Conserved strings in an Ising–XXZ model on a triangle with a tail

Each site has a spin ½ with Pauli matrices X, Y, Z, and a string is a product of these. Find the lowest eigenvalue E₀, and the next, of
  (a) H = 3Z₁Z₂ + 3Z₁Z₃ + 3Z₂Z₃ + 2Z₃Z₄ + 4X₃X₄ + 4Y₃Y₄ + 4X₁X₂ + 4Y₁Y₂
  (b) H = 2Z₁Z₂ + 2Z₁Z₃ + 2Z₂Z₃ + 2Z₃Z₄ + X₁X₂ + Y₁Y₂ + X₃X₄ + Y₃Y₄
  (c) H = 4Z₁Z₂ + Z₁Z₃ + Z₂Z₃ + 2Z₃Z₄ + X₁X₃ + Y₁Y₃
  (d) H = 3Z₁Z₂ + 3Z₁Z₃ + 3Z₂Z₃ + 2Z₃Z₄ + 2X₃X₄ + 2Y₃Y₄ + 3X₁X₂ + 3Y₁Y₂

Lower bounds are rounded down. Percentages come from the rounded numbers as printed.

(a) A sum Σ aP of mutually anticommuting strings squares to Σ a², so it is at least −√(Σ a²). Splitting the terms into such groups,
  3Z₁Z₃ + 4X₃X₄ ≥ −√(9 + 16) = −5
  3Z₂Z₃ + 4Y₃Y₄ ≥ −√(9 + 16) = −5
  4X₁X₂ + 3Z₁Z₂ + 4Y₁Y₂ + 2Z₃Z₄ ≥ −13 (term by term)
and E₀ ≥ −23.

The independent strings q₁ = Z₁Z₂, q₂ = Z₃Z₄ and q₃ = X₁X₂X₃X₄ commute with each other and with every term, so each can be set to ±1. Since Z₂Z₃ = q₁·Z₁Z₃, Y₃Y₄ = −q₂·X₃X₄, X₁X₂ = q₃·X₃X₄, Y₁Y₂ = −q₁q₃·X₃X₄, Z₁Z₂ = q₁, Z₃Z₄ = q₂,
  H = 3q₁ + 2q₂ + (3 + 3q₁)Z₁Z₃ + (4 − 4q₂ + 4q₃ − 4q₁q₃)X₃X₄.
Here Z₁Z₃ and X₃X₄ anticommute. In a sector their sum is traceless, and gives a square root with either sign.

Each row is a sector. Its lowest level is the constant, if any, minus the length of each vector of coefficients.
q₁ q₂ q₃ | constant | coefficients of Z₁Z₃, X₃X₄ | lowest level
+ + + | 5 | (6, 0) | −1
+ + − | 5 | (6, 0) | −1
+ − + | 1 | (6, 8) | −9
+ − − | 1 | (6, 8) | −9
− + + | −1 | (0, 8) | −9
− + − | −1 | (0, −8) | −9
− − + | −5 | (0, 16) | −21
− − − | −5 | (0, 0) | −5

Each choice of the q's and of the roots' signs holds one state. So E₀ = −21, with one state. The next level is −9, and the gap is 12. The first bound was 9.5% too low.

(b) Grouping the terms,
  2Z₁Z₃ + X₃X₄ ≥ −√(4 + 1) = −√5
  2Z₂Z₃ + Y₃Y₄ ≥ −√(4 + 1) = −√5
  X₁X₂ + 2Z₁Z₂ + Y₁Y₂ + 2Z₃Z₄ ≥ −6 (term by term)
and E₀ ≥ −6 − 2√5 ≥ −10.4722.

Since Z₂Z₃ = q₁·Z₁Z₃, Y₁Y₂ = −q₁·X₁X₂, X₃X₄ = q₃·X₁X₂, Y₃Y₄ = −q₂q₃·X₁X₂, Z₁Z₂ = q₁, Z₃Z₄ = q₂,
  H = 2q₁ + 2q₂ + (2 + 2q₁)Z₁Z₃ + (1 − q₁ + q₃ − q₂q₃)X₁X₂.
Here Z₁Z₃ and X₁X₂ anticommute. In a sector their sum is traceless, and gives a square root with either sign.

q₁ q₂ q₃ | constant | coefficients of Z₁Z₃, X₁X₂ | lowest level
+ + + | 4 | (4, 0) | 0
+ + − | 4 | (4, 0) | 0
+ − + | 0 | (4, 2) | −2√5 ≈ −4.472
+ − − | 0 | (4, −2) | −2√5 ≈ −4.472
− + + | 0 | (0, 2) | −2
− + − | 0 | (0, 2) | −2
− − + | −4 | (0, 4) | −8
− − − | −4 | (0, 0) | −4

Each choice of the q's and of the roots' signs holds one state. So E₀ = −8, with one state. The next level is −2√5, and the gap is 8 − 2√5 ≈ 3.5279. The first bound was 31% too low.

(c) Grouping the terms,
  4Z₁Z₂ + X₁X₃ ≥ −√(16 + 1) = −√17
  Y₁Y₃ + 2Z₃Z₄ ≥ −√(1 + 4) = −√5
  Z₁Z₃ + Z₂Z₃ ≥ −2 (term by term)
and E₀ ≥ −2 − √5 − √17 ≥ −8.3592.

The independent strings q₁ = Z₁Z₃ and q₂ = Z₁Z₂Z₃Z₄ commute with each other and with every term, so each can be set to ±1. Since Z₂Z₃ = q₁·Z₁Z₂, Z₃Z₄ = q₂·Z₁Z₂, Y₁Y₃ = −q₁·X₁X₃, Z₁Z₃ = q₁,
  H = q₁ + (4 + q₁ + 2q₂)Z₁Z₂ + (1 − q₁)X₁X₃.
Here Z₁Z₂ and X₁X₃ anticommute. In a sector their sum is traceless, and gives a square root with either sign.

q₁ q₂ | constant | coefficients of Z₁Z₂, X₁X₃ | lowest level
+ + | 1 | (7, 0) | −6
+ − | 1 | (3, 0) | −2
− + | −1 | (5, 2) | −1 − √29 ≈ −6.385
− − | −1 | (1, 2) | −1 − √5 ≈ −3.236

Each choice of the q's and of the roots' signs holds two states. So E₀ = −1 − √29 ≈ −6.3852, with two states. The next level is −6, and the gap is −5 + √29 ≈ 0.3852. The first bound was 31% too low.

(d) Grouping the terms,
  3X₁X₂ + 3Z₁Z₃ ≥ −√(9 + 9) = −3√2
  3Y₁Y₂ + 3Z₂Z₃ ≥ −√(9 + 9) = −3√2
  3Z₁Z₂ + 2X₃X₄ + 2Z₃Z₄ + 2Y₃Y₄ ≥ −9 (term by term)
and E₀ ≥ −9 − 6√2 ≥ −17.4853.

The independent strings q₁ = Z₁Z₂, q₂ = Z₃Z₄ and q₃ = X₁X₂X₃X₄ commute with each other and with every term, so each can be set to ±1. Since Z₂Z₃ = q₁·Z₁Z₃, Y₃Y₄ = −q₂·X₃X₄, X₁X₂ = q₃·X₃X₄, Y₁Y₂ = −q₁q₃·X₃X₄, Z₁Z₂ = q₁, Z₃Z₄ = q₂,
  H = 3q₁ + 2q₂ + (3 + 3q₁)Z₁Z₃ + (2 − 2q₂ + 3q₃ − 3q₁q₃)X₃X₄.
Here Z₁Z₃ and X₃X₄ anticommute. In a sector their sum is traceless, and gives a square root with either sign.

q₁ q₂ q₃ | constant | coefficients of Z₁Z₃, X₃X₄ | lowest level
+ + + | 5 | (6, 0) | −1
+ + − | 5 | (6, 0) | −1
+ − + | 1 | (6, 4) | 1 − 2√13 ≈ −6.211
+ − − | 1 | (6, 4) | 1 − 2√13 ≈ −6.211
− + + | −1 | (0, 6) | −7
− + − | −1 | (0, −6) | −7
− − + | −5 | (0, 10) | −15
− − − | −5 | (0, −2) | −7

Each choice of the q's and of the roots' signs holds one state. So E₀ = −15, with one state. The next level is −7, and the gap is 8. The first bound was 17% too low.